Stacking of close-packed layers, with J₁, J₂ and J₃

An infinite stack of close-packed layers has each layer in position A, B or C, unlike the one below. Let σᵢ = +1 if the step to layer i is A→B, B→C or C→A, and −1 otherwise. The energy is the sum over i of w = −J₁σᵢ₋₁σᵢ − J₂σᵢ₋₂σᵢ − J₃σᵢ₋₃σᵢ. Bound the least energy per layer, E₀, over all sequences, for (J₁, J₂, J₃) = (−1, 5, 4), (1, 1, −1) and (−1, 1, 1).

Call a layer h if its two neighbours have the same position, and c otherwise. Then σ changes sign exactly at the h layers, so the letters fix every term. A sequence is a walk v → v′ on 4 states, the last two symbols, and w(x) is the cost of appending x. For any function u, u(v′) − u(v) telescopes, so E₀ ≥ min [w + u(v′) − u(v)] over all steps. Any cycle's mean cost is an upper bound, and the best u reaches the minimum mean cycle.

For (−1, 5, 4), no step is cheaper than appending h to ch, so E₀ ≥ −1 − 5 − 4 = −10. Howard's policy iteration chooses one step p from each state, at first the cheapest. It keeps the best cycle, reroutes the states that miss it, and solves u(v) = w − (cycle mean) + u(v′) along p. The next round takes the steps of least w + u(v′). The table gives each round's p, after rerouting, and its u.

v | w(c) | w(h) | p₁ | u₁
cc | −8 | 8 | c | 0
ch | 10 | −10 | h | 16
hc | 0 | 0 | c | 8
hh | 2 | −2 | c | 18

Round 1: repeating (c) = 3C gives E₀ ≤ −8. Take u = u₁. Then no excess Δ = w + u(v′) − u(v) + 8 is negative:

v | u | Δ(c) | Δ(h)
cc | 0 | 0 | 32
ch | 16 | 10 | 0
hc | 8 | 0 | 16
hh | 18 | 0 | 6

Δ vanishes along cc → cc, which repeats (c), the polytype 3C with layers ABC, so E₀ = −J₁ − J₂ − J₃ = −8. No other cycle ties. A cheapest fault, …(c) hhcc (c)…, pays 32 on cc → ch. Now vary J₂ alone. As E₀ is concave, certificates at the crossings and limits (not shown) prove the whole table.

a ground state | E₀ | range
(ch) = 4H | J₂ | J₂ ≤ −13/2
(chh) = 9R | (J₂ − 13)/3 | −13/2 ≤ J₂ ≤ 1
(c) = 3C | −3 − J₂ | J₂ ≥ 1

For (1, 1, −1), no step is cheaper than appending c to hc, so E₀ ≥ −1 − 1 − 1 = −3.

v | w(c) | w(h) | p₁ | u₁
cc | −1 | 1 | c | 0
ch | −1 | 1 | c | −2
hc | −3 | 3 | c | −2
hh | 1 | −1 | c | 0

Round 1: repeating (c) = 3C gives E₀ ≤ −1. Take u = u₁. Then no excess Δ = w + u(v′) − u(v) + 1 is negative:

v | u | Δ(c) | Δ(h)
cc | 0 | 0 | 0
ch | −2 | 0 | 4
hc | −2 | 0 | 4
hh | 0 | 0 | 0

Δ vanishes along cc → cc, which repeats (c), the polytype 3C with layers ABC, so E₀ = −J₁ − J₂ − J₃ = −1. Other cycles, such as (h) = 2H and (cch) = 6H, have no excess either. In all, 5 steps on 4 states lie on such cycles. The largest eigenvalue of their adjacency matrix is the root 1.4656 of x³ − x² − 1, whose logarithm, 0.382, is the residual entropy per layer. Now vary J₂ alone.

a ground state | E₀ | range
(ch) = 4H | J₂ | J₂ ≤ −2
(cch) = 6H | (J₂ − 4)/3 | −2 ≤ J₂ ≤ 1
(c) = 3C | −J₂ | J₂ ≥ 1

For (−1, 1, 1), no step is cheaper than appending h to ch, so E₀ ≥ −1 − 1 − 1 = −3.

v | w(c) | w(h) | p₁ | u₁
cc | −1 | 1 | c | 0
ch | 3 | −3 | h | 2
hc | 1 | −1 | c | 2
hh | 1 | −1 | c | 4

Round 1: repeating (c) = 3C gives E₀ ≤ −1. Take u = u₁. Then no excess Δ = w + u(v′) − u(v) + 1 is negative:

v | u | Δ(c) | Δ(h)
cc | 0 | 0 | 4
ch | 2 | 4 | 0
hc | 2 | 0 | 0
hh | 4 | 0 | 0

Δ vanishes along cc → cc, which repeats (c), the polytype 3C with layers ABC, so E₀ = −J₁ − J₂ − J₃ = −1. Other cycles, such as (h) = 2H and (chh) = 9R, have no excess either. In all, 5 steps on 4 states lie on such cycles. The largest eigenvalue of their adjacency matrix is the root 1.4656 of x³ − x² − 1, whose logarithm, 0.382, is the residual entropy per layer. Now vary J₂ alone.

a ground state | E₀ | range
(ch) = 4H | J₂ | J₂ ≤ −2
(chh) = 9R | (J₂ − 4)/3 | −2 ≤ J₂ ≤ 1
(c) = 3C | −J₂ | J₂ ≥ 1